The order of levels in an octic potential in three dimensions

(a) A particle in three dimensions has H = −∇² + V with V = r⁸/4 + r⁶/2 + r⁴/4 (ħ²/2m = 1). Let E(n, ℓ) be the level with n radial nodes and angular momentum ℓ ≥ 0. Place E(1, 1) among the nodeless levels E(0, ℓ).
(b) As in (a), with V = 4r⁸ + r⁶/2 + r⁴/4.

Bounds are rounded outwards (lower ones down, upper ones up). Percentages come from the rounded numbers as printed.

(a) Sector ℓ = 1. Writing ψ = rYf(r), with Y a spherical harmonic, makes f a radial function in 5 dimensions, with ∇²f = f″ + 4f′/r and weight r⁴. Let ξ = P exp(−∫W dr) have one node. States that vanish at ξ's node form a subspace of codimension one, on which Barta's argument works on each side, so E(1, 1) ≥ inf U with U = Hξ/ξ = V + div W − W² + (2WP′ − ∇²P)/P and div W = W′ + 4W/r. W is chosen to cancel the pole, and primes mean d/dr. Take P = r² − 11/12 and W = 2r³/3 + 419r/198. Then
  2WP′ − ∇²P = 8r⁴/3 + 838r²/99 − 10 = (8r²/3 + 120/11)(r² − 11/12)
  V + div W − W² = r⁸/4 + r⁶/18 − 3055r⁴/1188 + 7391r²/39204 + 2095/198
  U = r⁸/4 + r⁶/18 − 3055r⁴/1188 + 111935r²/39204 + 4255/198
  U − 169/8 = r²(r² − 11/6)²(r²/4 + 35/36) + (727/4752)(r² − 3/2)² + 1213r²/26136 + 131/6336 ≥ 0
so E(1, 1) ≥ 169/8 > 21.12.

Take φ = √r·e^(−2r²) and the orthogonal χ = (r² − 3/4)φ. Matrix elements are taken as (g, Hh) = ∫(g′h′ + Vgh). Averaging over the normalized φ², ⟨rⁿ⁺²⟩/⟨rⁿ⟩ = (n + 6)/8, so ⟨1/r²⟩ = 2, ⟨r²⟩ = 3/4, ⟨r⁴⟩ = 3/4, ⟨r⁶⟩ = 15/16, ⟨r⁸⟩ = 45/32, ⟨r¹⁰⟩ = 315/128 and ⟨r¹²⟩ = 315/64. Then
  (φ, Hφ) = ⟨r⁸/4 + r⁶/2 + r⁴/4 + 16r² − 4 + 1/(4r²)⟩ = 45/128 + 15/32 + 3/16 + 12 − 4 + 1/2 = 1217/128
  (φ, Hχ) = ⟨r¹⁰/4 + 5r⁸/16 − r⁶/8 + 253r⁴/16 − 24r² + 17/4 − 3/(16r²)⟩ = 315/512 + 225/512 − 15/128 + 759/64 − 18 + 17/4 − 3/8 = −85/64
  (χ, Hχ) = ⟨r¹²/4 + r¹⁰/8 − 23r⁸/64 + 509r⁶/32 − 2807r⁴/64 + 133r²/4 − 33/8 + 9/(64r²)⟩ = 315/256 + 315/1024 − 1035/2048 + 7635/512 − 8421/256 + 399/16 − 33/8 + 9/32 = 8487/2048
  ‖χ‖² = ⟨r⁴ − 3r²/2 + 9/16⟩ = 3/4 − 9/8 + 9/16 = 3/16
The Ritz values solve (E − 1217/128)(E − 2829/128) = 7225/768, so E(0, 1) ≤ 2023/128 − √((403/64)² + 7225/768) < 8.81 and E(1, 1) ≤ 2023/128 + √((403/64)² + 7225/768) < 22.81.

Sector ℓ = 3, where ψ = r³f(r) times a harmonic and the weight is r⁸. The state f = e^(−ar²/2) has ⟨rⁿ⁺²⟩/⟨rⁿ⟩ = (n + 9)/(2a), and kinetic energy 9a/2. So ⟨H⟩ = 9a/2 + 19305/(64a⁴) + 1287/(16a³) + 99/(16a²), which has a minimum near a = 3.45, and a = 7/2 gives E(0, 3) ≤ 63/4 + 19305/9604 + 1287/686 + 99/196 = 193437/9604 < 20.15.

Sector ℓ = 4, where ψ = r⁴f(r) times a harmonic and the weight is r¹⁰. Here H ≥ inf U with U = V + div W − W² and div W = W′ + 10W/r. For W = 13r/4,
  div W = 143/4 and W² = 169r²/16
  U = r⁸/4 + r⁶/2 + r⁴/4 − 169r²/16 + 143/4
  U − 461/20 = r⁸/4 + r⁶/2 + r⁴/4 − 169r²/16 + 127/10 = (1/4)(r⁴ + r² − 19/4)² + (19/8)(r² − 131/76)² + 37/12160 ≥ 0
so E(0, 4) ≥ 461/20 = 23.05.

So E(0, 3) < E(1, 1) < E(0, 4), with 21.12 ≤ E(1, 1) ≤ 22.81, a width of 12% of its numerical height above E(0, 1). Numerically (uncertified), E(1, 1) ≈ 22.202, E(0, 1) ≈ 8.675, E(0, 3) ≈ 19.536 and E(0, 4) ≈ 25.991.

(b) Sector ℓ = 1. Writing ψ = rYf(r), with Y a spherical harmonic, makes f a radial function in 5 dimensions, with ∇²f = f″ + 4f′/r and weight r⁴. Take P = r² − 3/5 and W = 11r³/6 + 46r/15. Then
  2WP′ − ∇²P = 22r⁴/3 + 184r²/15 − 10 = (22r²/3 + 50/3)(r² − 3/5)
  V + div W − W² = 4r⁸ − 103r⁶/36 − 1979r⁴/180 + 1543r²/450 + 46/3
  U = 4r⁸ − 103r⁶/36 − 1979r⁴/180 + 4843r²/450 + 32
  U − 32 = 4r⁸ − 103r⁶/36 − 1979r⁴/180 + 4843r²/450 = 4r⁴(r² − 4/3)² + (281/36)r²(r² − 3259/2810)² + 88661r²/337200 ≥ 0
so E(1, 1) ≥ 32.

Take φ = √r·e^(−3r²) and the orthogonal χ = (r² − 1/2)φ. Averaging over the normalized φ², ⟨rⁿ⁺²⟩/⟨rⁿ⟩ = (n + 6)/12, so ⟨1/r²⟩ = 3, ⟨r²⟩ = 1/2, ⟨r⁴⟩ = 1/3, ⟨r⁶⟩ = 5/18, ⟨r⁸⟩ = 5/18, ⟨r¹⁰⟩ = 35/108 and ⟨r¹²⟩ = 35/81. Then
  (φ, Hφ) = ⟨4r⁸ + r⁶/2 + r⁴/4 + 36r² − 6 + 1/(4r²)⟩ = 10/9 + 5/36 + 1/12 + 18 − 6 + 3/4 = 169/12
  (φ, Hχ) = ⟨4r¹⁰ − 3r⁸/2 + 287r⁴/8 − 36r² + 17/4 − 1/(8r²)⟩ = 35/27 − 5/12 + 287/24 − 18 + 17/4 − 3/8 = −139/108
  (χ, Hχ) = ⟨4r¹² − 7r¹⁰/2 + 3r⁸/4 + 287r⁶/8 − 1055r⁴/16 + 133r²/4 − 11/4 + 1/(16r²)⟩ = 140/81 − 245/216 + 5/24 + 1435/144 − 1055/48 + 133/8 − 11/4 + 3/16 = 3695/1296
  ‖χ‖² = ⟨r⁴ − r² + 1/4⟩ = 1/3 − 1/2 + 1/4 = 1/12
The Ritz values solve (E − 169/12)(E − 3695/108) = 19321/972, so E(0, 1) ≤ 652/27 − √((1087/108)² + 19321/972) < 13.15 and E(1, 1) ≤ 652/27 + √((1087/108)² + 19321/972) < 35.16.

Sector ℓ = 3, where ψ = r³f(r) times a harmonic and the weight is r⁸. The state f = e^(−ar²/2) has ⟨rⁿ⁺²⟩/⟨rⁿ⟩ = (n + 9)/(2a), and kinetic energy 9a/2. So ⟨H⟩ = 9a/2 + 19305/(4a⁴) + 1287/(16a³) + 99/(16a²), which has a minimum near a = 5.42, and a = 6 gives E(0, 3) ≤ 27 + 715/192 + 143/384 + 11/64 = 12007/384 < 31.27.

Sector ℓ = 5, where ψ = r⁵f(r) times a harmonic and the weight is r¹². Here H ≥ inf U with U = V + div W − W² and div W = W′ + 12W/r. For W = 5r,
  div W = 65 and W² = 25r²
  U = 4r⁸ + r⁶/2 + r⁴/4 − 25r² + 65
  U − 177/4 = 4r⁸ + r⁶/2 + r⁴/4 − 25r² + 83/4 = (r² − 9/8)²(4r⁴ + 19r²/2 + 2089/128) + (31/128)(r² − 5/8)² ≥ 0
so E(0, 5) ≥ 177/4 = 44.25.

So E(0, 3) < E(1, 1) < E(0, 5), with 32.00 ≤ E(1, 1) ≤ 35.16, a width of 15% of its numerical height above E(0, 1). These bounds don't place E(0, 4). Numerically (uncertified), E(1, 1) ≈ 34.003, E(0, 1) ≈ 12.882, E(0, 3) ≈ 29.501, E(0, 4) ≈ 39.498 and E(0, 5) ≈ 50.510.